Moment hierarchy for the transverse-field Ising antiferromagnet on the square-kagome lattice with the short diagonals of its octagons, J = (1, 1, 1, 1), h = 3.5

Spins 1/2 with Pauli matrices X, Y, Z sit on the infinite square-kagome lattice with the short diagonals of its octagons. Its 2D cell has six sites (A1, A2, B1 to B4), and B2(1,0) is B2 shifted by (1,0) cells. Each cell's 20 bonds form four symmetry classes:
class 1, J₁ = 1: A1–B1, A1–B2, A1–B3, A1–B4, A2–B1, A2–B2(1,0), A2–B3(1,−1), A2–B4(0,−1) (making a connected net)
class 2, J₂ = 1: B1–B2, B1–B4(0,−1), B2–B3(0,−1), B3–B4 (making squares)
class 3, J₃ = 1: A1–A2, A1–A2(−1,0), A1–A2(0,1), A1–A2(−1,1) (short diagonals, making a connected net)
class 4, J₄ = 1: B1–B2(1,0), B1–B4, B2–B3, B3–B4(−1,0) (short diagonals, making squares)
H = Σ J ZᵢZⱼ − h Σ Xᵢ counts each bond once, with h = 3.5. Bound the ground-state energy per site, e.

Bounds and proved ranges are rounded outwards (lower ends down, upper ends up). Gaps and percentages come from the printed numbers.

Let z₁, z₂, z₃, z₄ be the means of ⟨ZZ⟩ over each class and x(A), x(B) those of ⟨X⟩ over each letter's sites. Then e = (4/3)z₁ + (2/3)z₂ + (2/3)z₃ + (2/3)z₄ − (7/6)x(A) − (7/3)x(B). Squares give a first bound. Products are symmetrized, so that anticommuting strings cancel, and a string outside H is bounded by ±1.
Call A1 site 0 and B1, B2, B3, B4, A2, A2(−1,0), A2(0,1), A2(−1,1) sites 1 to 8, with T₁ = Z₀Z₁+Z₀Z₂+Z₀Z₃+Z₀Z₄, T₂ = Z₀Z₅+Z₀Z₆+Z₀Z₇+Z₀Z₈ and T₃ = X₀. For V = −1.17 − 0.05 T₁ − 0.13 T₂ + T₃,
  0 ≤ V² = 1.3689 + 0.117 T₁ + 0.3042 T₂ − 2.34 T₃ + 0.0025 T₁² + 0.013 T₁T₂ − 0.1 T₁T₃ + 0.0169 T₂² − 0.26 T₂T₃ + T₃².
On average T₁ = 4z₁, T₂ = 4z₃, T₃ = x(A), T₁² ≤ 8 + 4z₂ + 4z₄, T₁T₂ ≤ 12 + 4z₁, T₁T₃ = 0, T₂² ≤ 16, T₂T₃ = 0 and T₃² = 1, so 0.52 z₁ + 0.01 z₂ + 1.2168 z₃ + 0.01 z₄ − 2.34 x(A) ≥ −2.8153.
Call B1 site 0 and A1, A2, B2, B4(0,−1), B4, B2(1,0) sites 1 to 6, with T₁ = Z₀Z₁+Z₀Z₂, T₂ = Z₀Z₃+Z₀Z₄, T₃ = Z₀Z₅+Z₀Z₆ and T₄ = X₀. For V = −1.22 − 0.19 T₁ − 0.14 T₂ − 0.14 T₃ + T₄,
  0 ≤ V² = 1.4884 + 0.4636 T₁ + 0.3416 T₂ + 0.3416 T₃ − 2.44 T₄ + 0.0361 T₁² + 0.0532 T₁T₂ + 0.0532 T₁T₃ − 0.38 T₁T₄ + 0.0196 T₂² + 0.0392 T₂T₃ − 0.28 T₂T₄ + 0.0196 T₃² − 0.28 T₃T₄ + T₄².
On average T₁ = 2z₁, T₂ = 2z₂, T₃ = 2z₄, T₄ = x(B), T₁² = 2 + 2z₃, T₁T₂ ≤ 2 + 2z₁, T₁T₃ ≤ 2 + 2z₁, T₁T₄ = 0, T₂² ≤ 4, T₂T₃ ≤ 4, T₂T₄ = 0, T₃² ≤ 4, T₃T₄ = 0 and T₄² = 1, so 1.14 z₁ + 0.6832 z₂ + 0.0722 z₃ + 0.6832 z₄ − 2.44 x(B) ≥ −3.087.
Multiplying by 0.4918 and 0.9453 and adding gives e ≥ −4.30271 + R, with the remainder R = −0.00005 z₁ + 0.01592 z₂ − 0.000007 z₃ + 0.01592 z₄ − 0.01586 x(A) − 0.02681 x(B) (rounded away from zero). Since z₁ ≤ 1, z₂ ≥ −1, z₃ ≤ 1, z₄ ≥ −1, x(A) ≤ 1 and x(B) ≤ 1, R ≥ −0.07457. So e ≥ −4.3773.

Any state bounds e from above. These repeat a unit along the given cell vectors, perhaps with commuting or disjoint gates on top, so that interval arithmetic can evaluate them on the infinite lattice.
optimized unit | repeated by | e ≤
six unentangled spins | (1,0) (0,1) | −3.5312
six spins with 20 commuting gates exp(−iθSᶻSᶻ), one a bond, in local axes | (1,0) (0,1) | −3.6845
one 16-site and one 8-site cluster | (2,0) (0,2) | −3.6322
one 16-site and one 8-site cluster joined by five 4-site gates | (2,0) (0,2) | −3.6821

The matrix ⟨P†Q⟩ over any list of operators is positive semidefinite in every state. A ground state averaged over symmetries keeps its energy, so entries can be equated under translations and 8 point operations, and many vanish or coincide by spin symmetries and time reversal. Optimizing over the remaining entries, or moments, is a semidefinite program, whose dual certificate is verified in interval arithmetic. Lists are centred on A1 and B1, with 1 included, and reach is the sum of an operator's sites' distances from the centre, in bonds. For example, with A1, B1, A2, B2 as sites 0 to 3, the matrix's real part includes
P \ Q | Z₀ | Z₁ | Z₂ | Z₃ | iY₀
Z₀ | 1 | z₁ | z₃ | z₁ | x(A)
Z₁ | z₁ | 1 | z₁ | z₂ | 0
Z₂ | z₃ | z₁ | 1 | ⟨Z₂Z₃⟩ | 0
Z₃ | z₁ | z₂ | ⟨Z₂Z₃⟩ | 1 | 0
iY₀ | x(A) | 0 | 0 | 0 | 1

rung | operators added (how many at each centre) | moments | e ≥ | relative gap to −3.6845 | seconds
1 | X, Y, Z to reach 1 (27+21); H's own bond strings to reach 1 (8+6) | 70 | −3.8309 | 4.0% | <0.1
2 | X, Y, Z to reach 2 (87+63); H's own bond strings to reach 2 (16+11) | 261 | −3.7294 | 1.2% | 0.2
3 | other Pauli strings on bonds to reach 2 (128+88) | 1138 | −3.7193 | 0.94% | 2
4 | X, Y, Z to reach 5 (483+399) | 4345 | −3.7116 | 0.74% | 47

Starting from rung 3's −3.7193, each group of operators is either dropped or extended by one shell, and the extensions' gains were used to choose rung 4:
operators | e ≥ if dropped | next reach (how many) | moments | e ≥ if extended
X, Y, Z | −3.8147 | 3 (183+135) | 1932 | −3.7128
H's own bond strings | −3.7193 | 3 (48+35) | 1580 | −3.7193
other Pauli strings on bonds | −3.7294 | not run | – | –
Dropping X, Y, Z costs most, 0.0954 or 274% of that rung's gap. Of the extensions that were run, that of X, Y, Z gains most, 0.0065 or 19% of that rung's gap.

Rung 4 raises the −4.3773 worked out above to −3.7116, with a separate certificate that isn't printed. So −3.7116 ≤ e ≤ −3.6845, which is 0.1533 to 0.1804 below the unentangled state's −3.5312. Minimizing and maximizing a mean under rung 3 and e ≤ −3.6845 bounds it too.
symmetry-averaged mean | rung 4, uncertified | best trial state | proved range
z₁ | −0.079 | −0.075 | −0.145 to −0.010
z₂ | −0.166 | −0.114 | −0.402 to −0.033
z₃ | −0.161 | −0.110 | not run
z₄ | −0.166 | −0.114 | not run
x(A) | 0.933 | 0.955 | not run
x(B) | 0.939 | 0.962 | 0.804 to 0.984
ZZ on A1–B1(0,1) (2 steps) | 0.026 | not run | −0.053 to 0.102
ZZ on A1–B1(−1,0) (2 steps) | 0.026 | not run | −0.053 to 0.102
ZZ on A1–B1(1,0) (3 steps) | −0.011 | not run | −0.130 to 0.095
ZZ on A1–B1(1,1) (3 steps) | −0.003 | not run | not run
ZZ on A1–B1(0,2) (4 steps) | 0.004 | not run | not run

At other values of h, rung 3 and a state with commuting gates, its repeating unit and angles chosen afresh for each row, give these bounds, beside some of the rung's uncertified means:
h | e ≥ | e ≤ | relative gap | x(A) | x(B) | ZZ on A1–B1(0,1)
0.5 | −2.0318 | −2.0313 | 0.025% | 0.13 | 0.13 | 0.00
1.5 | −2.2987 | −2.2863 | 0.54% | 0.42 | 0.41 | 0.002
2.5 | −2.8703 | −2.8216 | 1.7% | 0.75 | 0.72 | 0.01
4.5 | −4.6669 | −4.6514 | 0.33% | 0.96 | 0.96 | 0.02
5.5 | −5.6370 | −5.6284 | 0.15% | 0.97 | 0.98 | 0.01
7.5 | −7.6020 | −7.5983 | 0.049% | 0.99 | 0.99 | 0.01